Local energies of the spin-(½, 1, ½) Ising trimerized chain with single-ion anisotropy and a field along x

Each cell n ∈ ℤ has spins aₙ, bₙ and cₙ of lengths ½, 1 and ½ (ħ = 1), and

H = Σₙ [−aᶻₙbᶻₙ − bᶻₙcᶻₙ + 0.75 cᶻₙaᶻₙ₊₁ + (bᶻₙ)² − aˣₙ − bˣₙ − cˣₙ].

Bound the ground-state energy per cell, e, by Barta's inequality with Jastrow functions.

Bounds are rounded outwards (lower ones down, upper ones and ⟨H⟩ up). Gaps come from the printed bounds.

No off-diagonal element in the z basis is positive. The ground state is then nonnegative, so for any ψ > 0, e is an average of the local energy Hψ/ψ per cell over configurations, and at least its minimum. For spins of length s and z component m, put ψ = φ Π √binomial(2s, s + m). A step from m to m ± 1 then contributes s ∓ m in place of a square root. A pattern lists the sites in the order a₁, b₁, c₁, a₂, … and repeats. In patterns, +, 0 and − are m = 1, 0 and −1.

For φ = 1 the local energy is −1.8125 on ↑+↑, −1.1875 on ↑+↓, −2.1875 on ↑0↓ and 0.1875 on ↑−↑, and a search of all patterns finds nothing lower than −2.1875.

For φ = Πₙ u^(2 (aᶻₙbᶻₙ + bᶻₙcᶻₙ)) v^((bᶻₙ)²) w^(2 cᶻₙaᶻₙ₊₁), lowering aᶻₙ multiplies φ by u^(−2bᶻₙ) w^(−2cᶻₙ₋₁); lowering bᶻₙ, by u^(−2aᶻₙ − 2cᶻₙ) v^(−2bᶻₙ + 1); lowering cᶻₙ, by u^(−2bᶻₙ) w^(−2aᶻₙ₊₁) (with the values before the move).

pattern | local energy | at u = 6/5, v = 7/10, w = 5/6
↑+↑ | 0.1875 − u⁻²v⁻¹ − u⁻²w⁻¹ | −1.6379
↑+↓ | 0.8125 − 0.5(u⁻²w + u²w) − v⁻¹ | −1.5054
↑0↑ | 0.1875 − 0.5(u⁻²v + u²v) − w⁻¹ | −1.7596
↑0↓ | −0.1875 − w − v | −1.7208
↑−↑ | 2.1875 − u²v⁻¹ − u²w⁻¹ | −1.5976
↑+↑↓−↓ | −0.1875 − u⁻²v⁻¹ − u⁻²w | −1.7583
↑0↑↓0↓ | −0.1875 − 0.5(u⁻²v + u²v) − w | −1.7679

Each piece of the local energy depends on at most three consecutive spins, so a configuration is a path through overlapping words, and the lowest is a cycle. The table shows a few, including the lowest from a search of them all, the pattern ↑0↑↓0↓, so e ≥ −1.7679.

A matrix-product state of bond dimension 8 gives e ≤ −1.69472. Each row below optimizes one factor for every product of z components of its type and of even degree. Distances count places in the order above. The factors printed above were simplified, so a row of the same type can do better. A gap is the distance to −1.69472 as a fraction of that bound's depth below the infinite-temperature energy of 2/3.

products | factors | e ≥ | gap | some lowest patterns | ⟨H⟩ in ψ | time
one site | 1 | −2.1875 | 21% | ↑0↓, ↑+↑↓−↓ | −1.49999 | 0.01 s
pairs, distance ≤ 1 | 4 | −1.750 | 2.3% | ↑0↑, ↑−↑, ↑+↑↓−↓ | −1.6926 | 0.01 s
pairs, distance ≤ 2 | 7 | −1.714 | 0.82% | ↑+↑↓−↓, ↑0↑↓0↓, ↑0↓↓0↑ | −1.69446 | 0.02 s
pairs, distance ≤ 3 | 10 | −1.706 | 0.48% | ↑−↑, ↓+↓, ↑+↑↑−↑ | −1.69455 | 0.03 s
pairs, distance ≤ 4 | 13 | −1.706 | 0.48% | ↓0↑, ↑+↑↑0↓, ↑+↑↓0↑ | −1.69454 | 0.08 s
pairs, distance ≤ 5 | 16 | −1.705 | 0.44% | ↓+↓, ↓0↑, ↑+↑↑0↓ | not computed | 0.5 s
degree ≤ 4, distance ≤ 2 | 10 | −1.710 | 0.65% | ↑+↑↓−↓, ↑+↓↓−↑, ↑0↑↓0↓ | −1.69456 | 0.06 s
degree ≤ 4, distance ≤ 3 | 23 | −1.6976 | 0.12% | ↓+↓, ↑+↑↓−↓, ↑0↑↓0↓ | −1.69471 | 0.2 s

So local energies and that state give −1.6976 ≤ e ≤ −1.69472. The lower bound comes from the optimized factors of the row “degree ≤ 4, distance ≤ 3”, by a separate certificate that is not printed. For comparison, locally translation-invariant density matrices on six spins give e ≥ −1.69509 (0.3 s), a gap of 0.00037, which is 7.8 times narrower than the 0.00288 of local energies. Altogether, with those density matrices, −1.69509 ≤ e ≤ −1.69472.